35 particles with the logarithmic repulsion −ln r in a periodic 2D cell

35 identical classical particles lie in a periodic cell of area 35, which is a √3 : 2 rectangle. They and their images interact by v(r) = −ln r, in a uniform neutralizing background. Enclose e₀, the least value of the energy per particle e.

Bounds, including those on the frustration, are rounded outwards (lower ones down, upper ones up). Gaps come from the printed bounds.

The edges are 5.506, 6.357, and the wave exp(2πik·x) with indices (n₁ n₂) has k² = q/121.244, where q = 4n₁² + 3n₂². Take Ewald's split v = s + w with s = ½E₁(πr²), and let a hat denote the Fourier transform. Then e = b + ½ Σ s(r) + ½ Σ m ŵ(k). The first sum is over a particle's partners and images, averaged over particles, and the second over k ≠ 0, with m = |Σ exp(2πik·x)|²/1225. The constant is b = [−ŝ(0) − w(0)]/2 = −0.680486. Both sums are nonnegative, so e₀ ≥ −0.6805.

A Bravais lattice fits if its reciprocal basis has integer indices with determinant ±35. The best found are:
basis | q | first three r (partners) | ½ Σ s | ½ Σ m ŵ | e, at most
(5 3) (0 7) | 127, 147 | 1.023 (2), 1.101 (2), 1.105 (2) | 0.009218 | 0.011386 | −0.65988
(1 6) (6 1) | 112, 147 | 0.961 (2), 1.101 (2), 1.201 (2) | 0.01078 | 0.01356 | −0.65614
(3 −5) (4 5) | 111, 139 | 0.957 (2), 1.071 (2), 1.271 (2) | 0.01126 | 0.01422 | −0.65500
(5 1) (0 7) | 103, 147 | 0.922 (2), 1.101 (2), 1.31 (2) | 0.012767 | 0.016358 | −0.65136
None of 304 numerical descents beats the first.

Following Delsarte and Yudin, move a function g(x) = Σ g_k cos(2πk·x)/35 from the first sum to the second. Both stay nonnegative if g lies below s summed over images and g_k ≥ −ŵ(k), and the bound rises by [g₀ − g(0)]/2. Linear programs find g, and Taylor bounds on boxes prove the inequality. Gaps are relative to the 0.0206 between b and the upper bound. Unused waves have g_k = 0, so their ½ Σ m ŵ is dropped, which is listed for the best trial on the same scale. The relaxed (dual) optimum can give an unused wave an impossible m ≤ −0.002, and the first with k² < 5.5 is named.
q up to | waves | lower bound | gap | dropped | violated | seconds
39 | 36 | −0.6789 | 92% | 55% | m(2 3) = −0.65 | 0.1
79 | 74 | −0.6733 | 65% | 55% | m(3 4) = −0.67 | 0.2
127 | 118 | −0.6718 | 58% | 28% | m(6 3) = −0.15 | 0.2
271 | 250 | −0.66055 | 3.3% | under 0.1% | m(3 9) = −0.23 | 0.5
403 | 374 | −0.66030 | 2.0% | under 0.1% | m(4 11) = −0.036 | 1.0
607 | 556 | −0.66029 | 2.0% | under 0.1% | m(3 14) = −0.017 | 1.7
So −0.66029 ≤ e₀ ≤ −0.65988.

Some waves of the best certificate, with m averaged over those related by symmetry (uncertified; 0 means zero within the solvers' tolerance):
indices | number | q | k | ŵ | ŵ + g_k | m, relaxed | m, trial
(0 1) | 2 | 3 | 0.157 | 5.95 | 5.94 | 0 | 0
(1 0) | 2 | 4 | 0.182 | 4.35 | 4.33 | 0 | 0
(1 1) | 4 | 7 | 0.240 | 2.30 | 2.28 | 0 | 0
(5 1) | 4 | 103 | 0.922 | 0.0130 | 0.00237 | 0 | 0
(0 6) | 2 | 108 | 0.944 | 0.0109 | 0.0014 | 0 | 0
(3 5) | 4 | 111 | 0.957 | 0.00980 | 0.00086 | 0 | 0
(1 6) | 4 | 112 | 0.961 | 0.00946 | 0.00084 | 0 | 0
(4 4) | 4 | 112 | 0.961 | 0.00946 | 0.00085 | 0 | 0
(5 2) | 4 | 112 | 0.961 | 0.00946 | 0.00070 | 0 | 0
(2 6) | 4 | 124 | 1.011 | 0.00626 | 0 | 0.15 | 0
(5 3) | 4 | 127 | 1.023 | 0.00566 | 0 | 0.14 | 0.50
(4 5) | 4 | 139 | 1.071 | 0.00379 | 0 | 0.12 | 0
(3 6) | 4 | 144 | 1.090 | 0.00321 | 0 | 0.50 | 0
(6 0) | 2 | 144 | 1.090 | 0.00321 | 0 | 0.53 | 0
(0 7) | 2 | 147 | 1.101 | 0.00291 | 0 | 0.18 | 1
(6 1) | 4 | 147 | 1.101 | 0.00291 | 0 | 0.12 | 0
(5 4) | 4 | 148 | 1.105 | 0.00282 | 0 | 0.11 | 0.50
(1 7) | 4 | 151 | 1.116 | 0.00255 | 0 | 0.028 | 0
(6 2) | 4 | 156 | 1.134 | 0.00217 | 0.00029 | 0 | 0
(2 7) | 4 | 163 | 1.159 | 0.00173 | 0.00032 | 0 | 0
Over all waves, and from unrounded values, the trial's ½ Σ (ŵ + g_k) m is under 1% of the gap, and its pairs' s − g is the rest.

The infinite triangular crystal has e = −0.660559. This cell provably frustrates it, by between 0.00026 and 0.00068 per particle.